Weighted clusters for the spin-1/2 Heisenberg model in a field on a bond-depleted simple cubic lattice, J = (1, 1, 1), h = 2.5

Spins 1/2 sit on an infinite simple cubic lattice with 1/6 of its bonds removed. Its 3D cell has four sites (A, B1, B2, C), and C(1,0,0) is C shifted by (1,0,0) cells. Each cell's ten bonds form three symmetry classes:
class 1, J₁ = 1: B1–C, B1–C(1,0,0), B2–C, B2–C(1,0,0) (making one-dimensional strands)
class 2, J₂ = 1: A–B1(0,−1,0), A–B1(1,−1,0), A–B2(0,0,1), A–B2(−1,0,1) (making one-dimensional strands)
class 3, J₃ = 1: A–B1, A–B2(0,−1,1) (making three-site paths)
H = Σ J Sᵢ·Sⱼ − h Σ Sᶻᵢ counts each bond once, with h = 2.5 and ħ = 1. Bound the ground-state energy per site, e.

Bounds are rounded outwards (lower ones down, upper ones up), and the levels in the term-by-term sum down; a tiny safety margin can shift even round values. Unless stated otherwise, gaps and percentages come from the printed numbers.

Let c₁, c₂, c₃ be the means of ⟨S·S⟩ over each class and m(A), m(B), m(C) those of ⟨Sᶻ⟩ over each letter's sites. Then e = c₁ + c₂ + 0.5 c₃ − 0.625 m(A) − 1.25 m(B) − 0.625 m(C). Let each bond take the field (5/12)|J| from an A site, 0.5 |J| from a B site and 0.625 |J| from a C site. One bond splits by its total Sᶻ, with levels −0.25 ± √(0.5² + 0.0625²), −0.3125, 0.8125 in class 1; −0.25 ± √(0.5² + (1/24)²), −5/24, 17/24 in classes 2 and 3. Term by term, e ≥ −0.7539 − (3/2) × 0.7518 = −1.8816.

Any state bounds e from above. These repeat a unit along the given cell vectors, perhaps with commuting or disjoint gates on top, so that interval arithmetic can evaluate them on the infinite lattice.
optimized unit | repeated by | e ≤
four unentangled spins | (1,0,0) (0,1,0) (0,0,1) | −0.9470
four spins with 10 commuting gates exp(−iθSᶻSᶻ), one a bond, in local axes | (1,0,0) (0,1,0) (0,0,1) | −1.0219
one 16-site cluster | (2,−2,0) (1,0,−1) (0,2,0) | −0.9984
one 16-site cluster joined by four 4-site gates | (2,−2,0) (1,0,−1) (0,2,0) | −1.0279

For Anderson's cluster bound, spread one cell's total couplings, 4 for c₁, 4 for c₂, 2 for c₃, −2.5 for m(A), −5 for m(B) and −2.5 for m(C), over the matching terms in a cluster, to make an operator W. Averaged over its symmetry copies, ⟨W⟩ = 4e in the ground state, so e ≥ λ/4 for its lowest eigenvalue λ. The weights can be tuned, and other terms added with weights that cancel over equivalent places, since neither changes that average. These are six of 50 clusters tried with tuned weights, each the best trade-off of bound and simplicity in its size range, except V, picked as a weaker contrast:
I, B1 with its five neighbours: B1, A, A(0,1,0), A(−1,1,0), C, C(1,0,0)
II, B1 with its five neighbours and two further sites: B1, A, A(0,1,0), A(−1,1,0), C, C(1,0,0), B1(1,0,0), B1(−1,0,0)
III, B1 with its five neighbours and four further sites: B1, A, A(0,1,0), A(−1,1,0), C, C(1,0,0), B1(1,0,0), B1(−1,0,0), B2(0,0,1), B2(−1,0,1)
IV, B1 with its five neighbours and six further sites: B1, A, A(0,1,0), A(−1,1,0), B2(−1,1,1), C, C(1,0,0), B2, B1(1,0,0), B1(−1,0,0), B2(0,0,1), B2(−1,0,1)
V, a class-1 square with six of its ten neighbours and two further sites: B1, C, B2, C(1,0,0), A, A(0,1,−1), A(0,1,0), A(0,0,−1), A(−1,1,0), A(1,0,−1), B1(1,−1,−1), B2(−1,1,1)
VI, B1 with its five neighbours and eight further sites: B1, A, A(0,1,0), A(−1,1,0), B2(−1,1,1), C, C(1,0,0), B2, B1(1,0,0), B1(−1,0,0), B2(0,0,1), B2(−1,0,1), B1(0,−1,0), B1(1,−1,0)

The table has certified lower bounds on e, with the number of free weights in brackets. The gap is from a row's best bound to the best trial state's energy, relative to that energy's magnitude, 1.0279.
cluster | sites | bonds by class | equal weights | tuned weights | added pair terms | added three-site terms | gap | seconds
I | 6 | 2+2+1 | −1.1863 | −1.1863 (1) | none free | none free | 15% | 0.3
II | 8 | 4+4+1 | −1.2411 | −1.1497 (4) | −1.1497 (8) | −1.1496 (14) | 12% | 0.5
III | 10 | 4+6+3 | −1.2084 | −1.1266 (7) | −1.1191 (21) | −1.1150 (70) | 8.5% | 4
IV | 12 | 6+8+3 | −1.1806 | −1.1078 (11) | −1.0986 (29) | −1.0960 (88) | 6.6% | 14
V | 12 | 4+8+2 | −1.2738 | −1.1371 (3) | −1.1370 (5) | −1.1369 (9) | 11% | 3
VI | 14 | 6+10+3 | −1.2153 | −1.0972 (13) | −1.0861 (45) | not run | 5.7% | 26
On VI, tuned weights close 63% of the gap from −1.2153 and added pair terms 5.9%. The 10 sites of III beat the 12 of V by 0.0219.

Number the sites of IV from 1 to 12. Each row's terms share its weight evenly.
for | terms | equal weight | mean in a ground state of that W | tuned weight
c₁ | 1–6, 1–7 | 4/3 | −0.274 | 2.75
c₁ | 6–8, 7–8 | 4/3 | −0.376 | 0.62
c₁ | 6–10, 7–9 | 4/3 | −0.171 | 0.63
c₂ | 1–3, 1–4 | 1 | −0.270 | 2.54
c₂ | 2–11, 2–12 | 1 | −0.246 | 0.39
c₂ | 3–5, 4–5 | 1 | −0.243 | 0.54
c₂ | 3–9, 4–10 | 1 | −0.339 | 0.53
c₃ | 1–2 | 2/3 | −0.395 | 1.3
c₃ | 3–11, 4–12 | 4/3 | −0.411 | 0.7
m(A) | 2 | −5/6 | 0.155 | −0.71
m(A) | 3, 4 | −5/3 | 0.005 | −1.79
m(B) | 1 | −5/7 | −0.010 | −3.31
m(B) | 5 | −5/7 | 0.358 | −0.23
m(B) | 8 | −5/7 | 0.009 | −0.36
m(B) | 9, 10 | −10/7 | 0.261 | −0.59
m(B) | 11, 12 | −10/7 | 0.227 | −0.51
m(C) | 6, 7 | −2.5 | 0.251 | −2.5
Equal weights let m(B) be −0.010 on site 1 but 0.358 on the equivalent site 5. Tuning gives these two terms the weights −3.3 and −0.23, and both means become 0.143 in a mixture of the tuned W's lowest states. For total Sᶻ = 0, 1, 2, 3, 4, W's lowest levels are −4.1739, −4.3343, −4.4310, −4.4301, −4.2998, and no other sector goes below the least of them. With these rounded weights, interval Cholesky factorization proves W ≥ −4.4310, so e ≥ −1.1078.

That optimum still tells apart operators that the lattice makes equivalent. Added terms equalize the sets (a), (b) and (c) in turn, each the best of up to four tried, using five of the 18 further free weights.
set | added terms | mean just before its turn | weight
(a) | SˣSˣ + SʸSʸ on 1–11, 1–12 | 0.179 | −0.46
(a) | SˣSˣ + SʸSʸ on 9–11, 10–12 | 0.242 | 0.46
(b) | Sᶻ₁Sᶻ₃, Sᶻ₁Sᶻ₄ | −0.038 | −2.25
(b) | Sᶻ₂Sᶻ₁₁, Sᶻ₂Sᶻ₁₂ | −0.026 | 1.06
(b) | Sᶻ₃Sᶻ₅, Sᶻ₄Sᶻ₅ | −0.026 | 1.16
(b) | Sᶻ₃Sᶻ₉, Sᶻ₄Sᶻ₁₀ | −0.034 | 0.03
(c) | SˣSˣ + SʸSʸ on 1–2 | −0.260 | −0.64
(c) | SˣSˣ + SʸSʸ on 3–11, 4–12 | −0.256 | 0.64
The 17 earlier weights are now 2.79, 0.62, 0.59, 3.54, −0.33, 0.13, 0.66, 1.6, 0.4, −0.65, −1.85, −3.43, −0.29, −0.34, −0.54, −0.4, −2.5. With this rounding, W ≥ −4.4007, so e ≥ −1.1002, a gain of 0.0076. With unrounded weights, the three steps bring 48%, 47% and 5% of the gain. The table's −1.0986 comes from a separate certificate, with all 29 free weights tuned to seven decimals.

The best lower bound is the table's entry for VI with added pair terms, whose certificate isn't printed. So −1.0861 ≤ e ≤ −1.0279, which is 0.0809 to 0.1391 below the unentangled state's −0.9470. Diagonalizing 16 sites with periods (2,−2,0) (1,1,0) (1,0,−1) gives an uncertified −1.0602.
uncertified mean | optimum of cluster VI | best trial state | difference × coefficient in e
c₁ | −0.1832 | −0.1559 | 0.0273
c₂ | −0.2498 | −0.2296 | 0.0202
c₃ | −0.2750 | −0.2083 | 0.0334
m(A) | 0.1336 | 0.1363 | −0.0017
m(B) | 0.2038 | 0.2220 | −0.0228
m(C) | 0.2836 | 0.2809 | 0.0017
The last column adds up to 0.0581, which differs from cluster VI's gap of 0.0582 owing to rounding.

Retuning cluster IV, without added terms, at other values of h gives these bounds, beside some of its uncertified means:
h | e ≥ | m(A) | m(B) | m(C)
1 | −0.9095 | 0.15 | −0.03 | 0.20
1.5 | −0.9561 | 0.16 | 0.01 | 0.23
2 | −1.0204 | 0.14 | 0.12 | 0.26
3 | −1.2167 | 0.18 | 0.25 | 0.34
3.5 | −1.3471 | 0.19 | 0.27 | 0.37
4.5 | −1.6817 | 0.32 | 0.40 | 0.46
Used as a trial state at another h, the original ground state has energy e + (−0.25 m(A) − 0.5 m(B) − 0.25 m(C))(h − 2.5), which can't be below that row's bound. Since e ≤ −1.0279, h = 3.5 gives 0.25 m(A) + 0.5 m(B) + 0.25 m(C) ≤ (−1.3471 + 1.0279)/(−1) ≤ 0.320 and h = 1 gives 0.25 m(A) + 0.5 m(B) + 0.25 m(C) ≥ (−0.9095 + 1.0279)/1.5 ≥ 0.078.